A stack of two layers of electrons and holes

Fermions with the Coulomb interaction fill parallel planes, each with density 1/(πr_s²) and a neutralizing background in that plane, with no tunnelling. In Hartree units, we bound the ground-state energy per particle, ε, for d = 20, 40 and 100.

Layer | Height z | Charge | r_s | Flavours | Principal masses
1 | 0 | −1 | 60 | 4 | 1, 5
2 | d | 1 | 40 | 2 | 0.5, 4.5

Bounds on ε are rounded outwards (lower ones down, upper ones up). Gaps and the trial's gain come from the printed numbers.

A layer with ν flavours has kinetic energy at least t = 1/(ν m r_s²), and its Fermi sea has the exchange energy −8/(3π√ν r_s), with m the masses' geometric mean and exchange reduced by the ellipse. From above, each layer is independently a sea, a polarized sea or a crystal (a polarized determinant of Gaussians on a triangular lattice). Let x be its share of the particles.

Layer | Share x | t | Exchange | Best state | Kinetic | Potential
1 | 4/13 | 0.0000311 | −0.00680 | crystal | 0.000751 | −0.01766
2 | 9/13 | 0.000208 | −0.0139 | crystal | 0.00192 | −0.02569
So Σxt = 0.00015 and ε ≤ −0.0216.

From below (Onsager, Lieb–Narnhofer), smear each charge of layer i, and its background, over a ball of radius Rᵢ, and let zᵢⱼ be the layers' distances. By Newton's theorem that can only lower repulsion, and leaves attraction alone if Rᵢ + Rⱼ ≤ zᵢⱼ. The smeared energy is positive, once the self-energies 3x/(5R) are added. A sheet's potential is −2πn|z|, so unsmearing the backgrounds costs xᵢ⟨|zᵢⱼ + h − h′| − zᵢⱼ⟩/r_s,j² for each ordered pair of layers, h and h′ being heights in their balls. Within a layer that's 18xR/(35r_s²). For hollow shells 3/5 and 18/35 become 1/2 and 2/3.

d = 20 | 1 | 2
R | 8.1 | 11.9
R/r_s | 0.14 | 0.30
self-energy | 0.02279 | 0.03491
own background | 0.00036 | 0.00265
Opposite charges about touch for 1–2 (8.1 + 11.9 ≤ 20). No two layers' balls overlap. So ε ≥ 0.00015 − 0.05770 − 0.00301, which certifies −0.0606.

d = 40 | 1 | 2
R | 17.2 | 22.8
R/r_s | 0.29 | 0.57
self-energy | 0.01073 | 0.01822
own background | 0.00076 | 0.00507
Opposite charges about touch for 1–2 (17.2 + 22.8 ≤ 40). No two layers' balls overlap. So ε ≥ 0.00015 − 0.02895 − 0.00583, which certifies −0.0347.

d = 100 | 1 | 2
R | 58 | 42
R/r_s | 0.97 | 1.1
self-energy | 0.00318 | 0.00989
own background | 0.00255 | 0.00935
Opposite charges about touch for 1–2 (58 + 42 ≤ 100). No two layers' balls overlap. So ε ≥ 0.00015 − 0.01307 − 0.01190, which certifies −0.0249.

ε ≥ | d = 20 | d = 40 | d = 100
equal shells | −0.0534 (R = 10) | −0.0318 (R = 20) | −0.0262 (R = 38)
unequal shells | −0.0519 | −0.0315 | −0.0258
unequal balls | −0.0606 | −0.0347 | −0.0249
best gap/0.0218, the trial's gain over Σxt | 139% | 45% | 15%